Ground-state bootstrap of a circuit of six Josephson junctions on three islands

Superconducting islands 1, 2 and 3 and the ground, 0, are joined by the junctions 1–0 (area 0.5), 1–2, 1–3 (flux phase π), 2–0, 2–3 (flux phase π) and 3–0. A junction of the default area, 1, has capacitance C and Josephson energy 1, in units of e²/2C. H = 4nᵀc⁻¹n + V, where c is the capacitance matrix in units of C, nⱼ = −i ∂/∂φⱼ counts Cooper pairs, with no cut-off, and
  V = −0.5 cos φ₁ − cos φ₂ − cos φ₃ + cos(φ₁ − φ₃) − cos(φ₁ − φ₂) + cos(φ₂ − φ₃).
Bound the ground energy E₀ on both sides.

Bounds, including derived ones, are rounded outwards (lower ones down, upper ones up). Gaps and growth factors come from the printed numbers.

Here c = [2.5, −1, −1; −1, 3, −1; −1, −1, 3], so the charging energy is (16n₁² + 16n₁n₂ + 16n₁n₃ + 13n₂² + 14n₂n₃ + 13n₃²)/6. The ground state is invariant under (φ₁, φ₂, φ₃) → (−φ₁, −φ₂, −φ₃). For an angle θ, write i[H, θ] = 2κm with [θ, m] = i, and V′ = i[m, V]. The stationarity of m sin tθ is the recursion 2κt⟨m cos tθ m⟩ = ⟨V′ sin tθ⟩ − ½κt³⟨cos tθ⟩. For instance, at t = 1:
  θ = φ₁: κ = 8/3, m = n₁ + 0.5n₂ + 0.5n₃, V′ = 0.5 sin φ₁ + 0.5 sin φ₂ + 0.5 sin φ₃ − 0.5 sin(φ₁ − φ₃) + 0.5 sin(φ₁ − φ₂)
    ⟨m cos θ m⟩ = (3 − 16⟨cos φ₁⟩ + 3⟨cos φ₂⟩ − 3⟨cos φ₃⟩ − 3⟨cos 2φ₁⟩ − 3⟨cos(φ₁ + φ₂)⟩ − 3⟨cos(φ₁ + φ₃)⟩ + 3⟨cos(φ₁ − φ₃)⟩ + 3⟨cos(φ₁ − φ₂)⟩ + 3⟨cos(2φ₁ − φ₃)⟩ − 3⟨cos(2φ₁ − φ₂)⟩)/64
  θ = φ₁ − φ₃: κ = 13/6, m = (8n₁ + n₂ − 5n₃)/13, V′ = (4 sin φ₁ + sin φ₂ − 5 sin φ₃ − 13 sin(φ₁ − φ₃) + 7 sin(φ₁ − φ₂) − 6 sin(φ₂ − φ₃))/13
    ⟨m cos θ m⟩ = (−78 + 30⟨cos φ₁⟩ + 24⟨cos φ₃⟩ − 169⟨cos(φ₁ − φ₃)⟩ − 36⟨cos(φ₁ − φ₂)⟩ + 42⟨cos(φ₂ − φ₃)⟩ − 24⟨cos(2φ₁ − φ₃)⟩ − 6⟨cos(φ₁ + φ₂ − φ₃)⟩ − 30⟨cos(φ₁ − 2φ₃)⟩ + 6⟨cos(φ₁ − φ₂ − φ₃)⟩ + 78⟨cos(2φ₁ − 2φ₃)⟩ − 42⟨cos(2φ₁ − φ₂ − φ₃)⟩ + 36⟨cos(φ₁ + φ₂ − 2φ₃)⟩)/676

For a real periodic F, H is the local energy ε = (H exp F)/exp F plus a positive form in the operators ∂ⱼ − ∂ⱼF. Take
  F = 0.14 cos φ₁ + 0.28 cos φ₂ + 0.25 cos φ₃ − 0.31 cos(φ₁ − φ₃) + 0.32 cos(φ₁ − φ₂) − 0.32 cos(φ₂ − φ₃)
  ∂₁F = −0.14 sin φ₁ + 0.31 sin(φ₁ − φ₃) − 0.32 sin(φ₁ − φ₂)
  ∂₂F = −0.28 sin φ₂ + 0.32 sin(φ₁ − φ₂) + 0.32 sin(φ₂ − φ₃)
  ∂₃F = −0.25 sin φ₃ − 0.31 sin(φ₁ − φ₃) − 0.32 sin(φ₂ − φ₃)
  ε = (−59546 − 16410 cos φ₁ − 44768 cos φ₂ − 37304 cos φ₃ + 3136 cos 2φ₁ + 6272 cos(φ₁ + φ₂) + 5600 cos(φ₁ + φ₃) + 46088 cos(φ₁ − φ₃) − 54976 cos(φ₁ − φ₂) + 10192 cos 2φ₂ + 9800 cos(φ₂ + φ₃) + 47288 cos(φ₂ − φ₃) + 8125 cos 2φ₃ − 6944 cos(2φ₁ − φ₃) + 7168 cos(2φ₁ − φ₂) − 1736 cos(φ₁ + φ₂ − φ₃) − 7750 cos(φ₁ − 2φ₃) + 1600 cos(φ₁ − φ₂ + φ₃) + 136 cos(φ₁ − φ₂ − φ₃) + 8960 cos(φ₁ − 2φ₂) − 10752 cos(2φ₂ − φ₃) − 9600 cos(φ₂ − 2φ₃) + 12493 cos(2φ₁ − 2φ₃) − 13888 cos(2φ₁ − φ₂ − φ₃) + 13312 cos(2φ₁ − 2φ₂) + 11904 cos(φ₁ + φ₂ − 2φ₃) − 12288 cos(φ₁ − 2φ₂ + φ₃) + 12288 cos(2φ₂ − 2φ₃))/120000
A sum of squares proves ε ≥ −1.45, so E₀ ≥ −1.45.

At level L, an operator O combines products of up to L of V's exponentials, and of up to L − 1 with one nⱼ. Every state has ⟨O†O⟩ ≥ 0, and the ground state is stationary and has ⟨O†[H, O]⟩ ≥ 0 too. The least and greatest ⟨H⟩ that they allow bound E₀, by exactly checked semidefinite duals. The gap is from the lower bound to the best trial energy, relative to the energy gained from V, −E₀ ≈ 1.05.

L | operators | lower, from ⟨O†O⟩ alone | lower | upper | gap | seconds
1 | 16 | −1.450 | −1.256 | none | 0.20 | 0.1
2 | 94 | −1.079 | −1.0510 | 0.222 | 0.0022 | 29

Trial states give E₀ ≤ −0.381 (a product state) and E₀ ≤ −1.0487 (all |nⱼ| ≤ 9). The bootstrap's upper bound can't pass about −0.69, the ground energy with n shifted by (0.5, 0.5, 0.5), whose commutators are the same. With constraints left out at level 2:

restriction | lower | distance from the best trial energy grows by
no product of two exponentials | −1.098 | ×21
no new operator uses φ₁ | −1.0560 | ×3.2
no new operator uses φ₁ − φ₃ | −1.077 | ×12

The constraints bound other means too. The last two columns are uncertified.

mean of | certified at level 2, with ⟨H⟩ ≤ the trial energy | an optimum of ⟨O†O⟩ ≥ 0 at level 1 | product state
cos φ₁ | [0.191, 0.228] | 0.28 | 0.28
cos(φ₁ − φ₂) | [0.510, 0.548] | 0.59 | 0.12
cos(φ₁ − φ₃) | [−0.485, −0.442] | −0.51 | 0.036
cos φ₂ | [0.277, 0.316] | 0.39 | 0.44

O = 0.4 sin φ₁ + 0.9 sin φ₂ − sin φ₃ + 0.6 sin(φ₁ − φ₃) + 0.2 sin(φ₁ − φ₂) + 0.8 sin(φ₂ − φ₃) has zero mean, ⟨O[H, O]⟩ ≤ 4.766 and ⟨O²⟩ ≥ 3.15, so E₁ − E₀ ≤ 1.514 (diagonalization gives 1.358). With a flux phase of 0 on junction 2–3 instead, level 2 and a trial state put E₀ in [−1.0510, −1.0487], which overlaps the bounds above. Second-order perturbation theory gives −1.220, which is provably too low. The harmonic approximation min V + ½Σω, with min V ≈ −3.548 and ω ≈ 1.10, 2.61, 2.73, gives −0.328, which is provably too high.